⁴⁵Ti in the f7/2–p3/2–p1/2–f5/2 shell model with pairing and quadrupole forces, spin 5/2

⁴⁵Ti is modelled as two protons and three neutrons outside an inert ⁴⁰Ca core, in the finite basis of the orbits 0f7/2, 1p3/2, 1p1/2 and 0f5/2 at ε = 0, 2.1, 4 and 6.5 MeV. They interact only through isovector pairing of time-reversed states, with G = 0.4 MeV (so that a J = 0 pair in one orbit gains (j + ½)G), and the force −0.12 MeV·(r₁r₂/b²)² P₂(cos θ₁₂) between distinct nucleons, for oscillator orbitals of length b. Bound E, the lowest of the 3,063 levels with spin I = 5/2.

Bounds are rounded outwards (lower ones down, upper ones up). Gaps come from the printed numbers, and each set of other percentages is rounded to sum to 100%, counting any unlisted rest.

Some diagonal elements of the interaction V, in MeV:
f7/2–f7/2, J = 0…7: −2.18, −0.47, −0.27, −0.03, 0.19, 0.30, 0.19, −0.27
f7/2–p3/2, J = 2…5: −0.33, 0.05, 0.49, −0.59 (T = 0) and −0.36, 0.18, 0.12, 0.27 (T = 1)
p3/2–p3/2, J = 0…3: −1.29, −0.10, 0.29, −0.10
Between J = 0 pairs in f7/2, p3/2, p1/2, f5/2, V ≈ [−2.18, −1.74, −0.80, −1.47; −1.74, −1.29, −1.25, −1.10; −0.80, −1.25, −0.40, −1.27; −1.47, −1.10, −1.27, −1.76].

Average over all determinants of protons (f7/2)², neutrons (f7/2)³. Pair counts times means of the unrounded V, isospin 0 then 1, are 3.375·(−0.0643) + 6.625·0.0255 for f7/2–f7/2. With Σε = 0, this centroid, taken without regard to spin, is −0.05.

H is the sum over 10 pairs of V + (ε₁ + ε₂)/4, whose lowest eigenvalues, with their (J, T), are at least −4.316 (0, 1), −0.731 (1, 0), −0.578 (2, 1) and −0.555 (3, 0). So E ≥ 10·(−4.316) ≥ −43.16. By Sasaki's bound one pair state holds at most (5 − 1)/2 = 2 pairs, so filling the multiplets gives E ≥ 6·(−4.316) + 4·(−0.731) ≥ −28.82.

Minimizing ⟨H⟩ over two-body density matrices that obey necessary conditions gives a lower bound. Coupled to good angular momentum, the matrix has 195 entries, with ⟨I²⟩ = 35/4 (which fixes the spin only on average) and ⟨T²⟩ ≥ 3/4. D, Q and G require ⟨O†O⟩ ≥ 0 for O = aa, a†a† and a†a, and T1 and T2 require ⟨O†O + OO†⟩ ≥ 0 for a†a†a† and a†a†a, in blocks labelled by the rank and isospin of O. Where a row's optimum clearly violates a block not yet imposed, one is named.
conditions | blocks, largest size | E ≥ | gap | violated eigenvalue | time
D | 14, 8 | −29.77 | 432% | G(1, 0): −0.45 | 60 ms
DQ | 28, 8 | −29.77 | 432% | G(1, 0): −0.45 | 0.1 s
DG | 30, 13 | −11.52 | 105% | T2(7/2, 1/2): −0.049 | 0.3 s
DQG | 44, 13 | −11.52 | 105% | T2(7/2, 1/2): −0.049 | 0.2 s
+T1 | 63, 61 | −11.52 | 105% | T2(7/2, 1/2): −0.049 | 2 s
+T2 | 84, 183 | −9.62 | 71% | – | 44 s
From above, diagonalization (18,045 states, 3 s) gives −5.64. So −9.62 ≤ E ≤ −5.64 MeV, with the lower bound from the +T2 row, whose own certificate isn't printed. Gaps to that upper bound are shares of 5.59 MeV, the trial state's gain below the centroid.

In the trial state, the DQG certificate's squares make up its gap of 5.88 MeV (G 81%, D 19%). Of its 16 G blocks, these matter most. Listed, from unrounded values, are the lowest eigenvalue at the DQ optimum, the MeV lost if the block is dropped, its squares' value in the trial state, and the main transitions in its leading square.
block | eigenvalue | loss | value | transitions
(3, 0) | −0.45 | 0.51 | 1.18 | 33% f5/2→p3/2, 15% p1/2→f7/2, 11% f5/2→p1/2
(5, 0) | −0.29 | 0.25 | 1.36 | 51% f5/2→f5/2, 30% f7/2→f7/2, 18% f5/2→f7/2
(7, 0) | −0.16 | 0.19 | 0.76 | 100% f7/2→f7/2
(1, 0) | −0.45 | 0.15 | 0.25 | 49% f5/2→f7/2, 26% f5/2→f5/2, 6% p1/2→p1/2
(2, 0) | −0.38 | 0.078 | 0.24 | 60% f5/2→f7/2, 10% f5/2→p3/2, 10% f5/2→p1/2
(4, 0) | −0.29 | 0.063 | 0.64 | 61% f5/2→p3/2, 20% f5/2→f7/2, 6% p3/2→f5/2
(1, 1) | −0.23 | 0.063 | 0.26 | 57% f5/2→f7/2, 15% p1/2→p3/2, 8% f7/2→f7/2
(6, 0) | −0.13 | 0.011 | 0.09 | 95% f5/2→f7/2, 5% f7/2→f5/2

The orbits' occupations (uncertified), and the number of pairs in the fullest J = 0 isotriplet:
optimum | f7/2 | p3/2 | p1/2 | f5/2 | pairs
DQ | 2.92 | 1.20 | 0.44 | 0.44 | 6.91
DQG | 3.56 | 1.11 | 0.18 | 0.15 | 2.49
+T1 | 3.56 | 1.11 | 0.18 | 0.15 | 2.49
+T2 | 3.94 | 0.82 | 0.12 | 0.12 | 2.18
diagonalization | 4.19 | 0.70 | 0.06 | 0.05 | 1.04

The lowest level of each of these spins, with the same H, has these two lower bounds and upper bound:
I | DQG | +T2 | E ≤
1/2 | −11.67 | −9.86 | −4.49
3/2 | −11.62 | −9.80 | −5.94
5/2 | −11.52 | −9.62 | −5.64
7/2 | −11.36 | −9.35 | −6.83
9/2 | −11.13 | −8.98 | −4.34
11/2 | −10.81 | −8.50 | −4.84
13/2 | −10.37 | −7.92 | −3.54
These figures can't order I = 1/2, 3/2, 5/2, 9/2, 11/2 or 13/2 against I = 7/2.